Free energy of a four-state model with exclusions on the square lattice

Each site of the infinite square lattice is in one of the states a, b, c, d. Nearest neighbours may not form the pairs bb, cc or dd, in either order. The states have activities (1, 2, 2, 1). Bound κ = lim Z^(1/N), where Z sums these weights on a rectangle of N sites with free boundaries. The free energy per site is −kT ln κ.

Bounds are rounded outwards (lower ones down, upper ones up), and the gaps between them come from the printed numbers.

Let λₙ and μₙ be the growth factors of Z per row on an open strip and on a cylinder, with rows of n sites. Building Z column by column instead uses a matrix S that is symmetric, because the weights are mirror symmetric. Rayleigh's principle for S, with half of a strip as trial vector, gives κ^(n−m) ≥ λₙ/λₘ for odd m < n, and tr Sⁿ gives κⁿ ≤ μₙ for even n (Calkin–Wilf).

Each growth factor is the top eigenvalue of a transfer matrix T. Rows equivalent under spatial symmetry or exchanging b with c form one class. Entry (i, j) sums the weights of all rows of class j that can follow one of class i. Rows that are forbidden, or that nothing can follow, are left out.

Strip of 1, on a, b, d: T = [1 4 1; 1 2 1; 1 4 0] has the characteristic factor x³ − 3x² − 7x − 2, so λ₁ ≈ 4.6119.
Strip of 2, on aa, ab, ad, bc, bd: T = [1 8 2 8 8; 1 6 2 4 6; 1 8 1 8 4; 1 4 2 4 4; 1 6 1 4 4] maps (54, 39, 44, 31, 33) to (966, 698, 790, 554, 588), so 588/33 ≤ λ₂ ≤ 790/44. Numerically, λ₂ ≈ 17.878. Closing it changes nothing, so μ₂ = λ₂.
Strip of 3, on aaa, aab, aad, aba, abc, abd, ada, adb, bab, bac, bad, bcb, bcd, bdb, bdc, dad, dbd: T = [1 8 2 4 16 8 1 8 8 8 8 16 16 8 8 1 4; 1 6 2 4 12 8 1 6 4 4 6 8 12 4 4 1 4; 1 8 1 4 16 4 1 8 8 8 4 16 8 8 8 0 0; 1 8 2 2 8 4 1 8 8 8 8 8 8 8 8 1 2; 1 6 2 2 8 4 1 6 4 4 6 8 8 4 4 1 2; 1 8 1 2 8 2 1 8 8 8 4 8 4 8 8 0 0; 1 8 2 4 16 8 0 0 8 8 8 16 16 0 0 1 4; 1 6 2 4 12 8 0 0 4 4 6 8 12 0 0 1 4; 1 4 2 4 8 8 1 4 4 0 4 8 8 4 0 1 4; 1 4 2 4 8 8 1 4 0 4 4 0 8 0 4 1 4; 1 6 1 4 12 4 1 6 4 4 4 8 8 4 4 0 0; 1 4 2 2 8 4 1 4 4 0 4 8 8 4 0 1 2; 1 6 1 2 8 2 1 6 4 4 4 8 4 4 4 0 0; 1 4 2 4 8 8 0 0 4 0 4 8 8 0 0 1 4; 1 4 2 4 8 8 0 0 0 4 4 0 8 0 0 1 4; 1 8 0 4 16 0 1 8 8 8 0 16 0 8 8 0 0; 1 8 0 2 8 0 1 8 8 8 0 8 0 8 8 0 0] maps (33, 24, 27, 25, 19, 21, 27, 20, 18, 16, 19, 16, 16, 16, 14, 23, 18) to (2309, 1659, 1899, 1731, 1349, 1463, 1882, 1392, 1273, 1129, 1351, 1103, 1119, 1102, 966, 1584, 1254), so 1584/23 ≤ λ₃ ≤ 1351/19. Numerically, λ₃ ≈ 69.880.
Cylinder of 3, on aaa, aab, aad, abc, abd, bcd: T = [1 12 3 24 24 24; 1 10 3 16 20 16; 1 12 2 24 16 16; 1 8 3 12 16 12; 1 10 2 16 14 12; 1 8 2 12 12 8] maps (51, 39, 42, 31, 33, 26) to (2805, 2139, 2291, 1701, 1795, 1423), so 1795/33 ≤ μ₃ ≤ 2805/51. Numerically, μ₃ ≈ 54.691.
Cylinder of 4, on aaaa, aaab, aaad, aabc, aabd, abab, abac, abad, abcb, abcd, abdb, abdc, adad, adbd, bcbc, bcbd, bdbd, bdcd: T = [1 16 4 32 32 16 16 16 64 64 32 32 2 16 32 64 16 16; 1 14 4 24 28 12 12 14 40 48 24 24 2 14 16 40 12 12; 1 16 3 32 24 16 16 12 64 48 24 24 1 8 32 48 8 8; 1 12 4 20 24 8 8 12 32 40 16 16 2 12 16 32 8 8; 1 14 3 24 22 12 12 10 40 36 20 20 1 8 16 32 8 8; 1 12 4 16 24 12 8 12 32 32 24 16 2 12 16 32 12 8; 1 12 4 16 24 8 12 12 16 32 16 24 2 12 0 16 8 12; 1 14 3 24 20 12 12 12 40 40 16 16 1 6 16 32 4 4; 1 10 4 16 20 8 4 10 32 32 16 8 2 10 16 32 8 4; 1 12 3 20 18 8 8 10 32 32 12 12 1 6 16 24 4 4; 1 12 3 16 20 12 8 8 32 24 20 16 1 8 16 24 8 8; 1 12 3 16 20 8 12 8 16 24 16 20 1 8 0 16 8 8; 1 16 2 32 16 16 16 8 64 32 16 16 1 8 32 32 8 8; 1 14 2 24 16 12 12 6 40 24 16 16 1 8 16 24 8 8; 1 8 4 16 16 8 0 8 32 32 16 0 2 8 16 32 8 0; 1 10 3 16 16 8 4 8 32 24 12 8 1 6 16 24 4 4; 1 12 2 16 16 12 8 4 32 16 16 16 1 8 16 16 8 8; 1 12 2 16 16 8 12 4 16 16 16 16 1 8 0 16 8 8] maps (18, 13, 15, 11, 11, 11, 9, 11, 9, 9, 9, 8, 13, 10, 8, 8, 8, 7) to (4376, 3220, 3608, 2580, 2722, 2612, 2192, 2610, 2224, 2140, 2252, 1904, 3053, 2357, 1984, 1886, 1977, 1697), so 2580/11 ≤ μ₄ ≤ 2252/9. Numerically, μ₄ ≈ 241.85.

Each eigenvalue lies between a Rayleigh quotient and the largest ratio (Tv)ᵢ/vᵢ of a positive vector (Collatz–Wielandt), and what follows uses those enclosures unrounded, or the exact values. The table takes the best m, and gives the least gap so far in ln κ over the estimated entropy, Δ ≈ 1.0 per site. The time at n = 5 includes finding μ₅.
n | m | κ ≥ | κ ≤ | gap/Δ | time
2 | 1 | 3.8764 | 4.2283 | 8.7% | <0.01 s
3 | 1 | 3.8925 | – | 8.3% | <0.01 s
4 | 3 | 3.9074 | 3.9436 | 0.92% | <0.01 s
5 | 3 | 3.9075 | – | 0.92% | 0.02 s
6 | 5 | 3.9075 | 3.9158 | 0.21% | 0.09 s
7 | 5 | 3.9075 | – | 0.21% | 0.08 s
8 | 7 | 3.9075 | 3.9100 | 0.064% | 2 s
9 | 7 | 3.9075 | – | 0.064% | 2 s

Parity matters here: μ₃^(1/3) = 3.796 is below κ. The trial vector may also weight the states a, b, c, d along each side of the strip: (6, 5, 5, 5) lifts √(λ₃/λ₁) from 3.8925 to 3.9049, and (48, 50, 50, 48) lifts √(λ₅/λ₃) from 3.9075039 to 3.9075112.

Altogether 3.9075112 ≤ κ ≤ 3.9100, so 1.36290 ≤ ln κ ≤ 1.36354. With all weights raised to the powers 1 ∓ 0.1, μ₈ gives κ ≤ 3.7813 and κ ≤ 4.0470. As ln κ is convex in that power, chords to κ ≥ 3.9075112 bound its slope, the mean log weight per site: 0.328 ≤ ⟨ln w⟩ ≤ 0.351. So the entropy has 1.011 ≤ ln κ − ⟨ln w⟩ ≤ 1.036.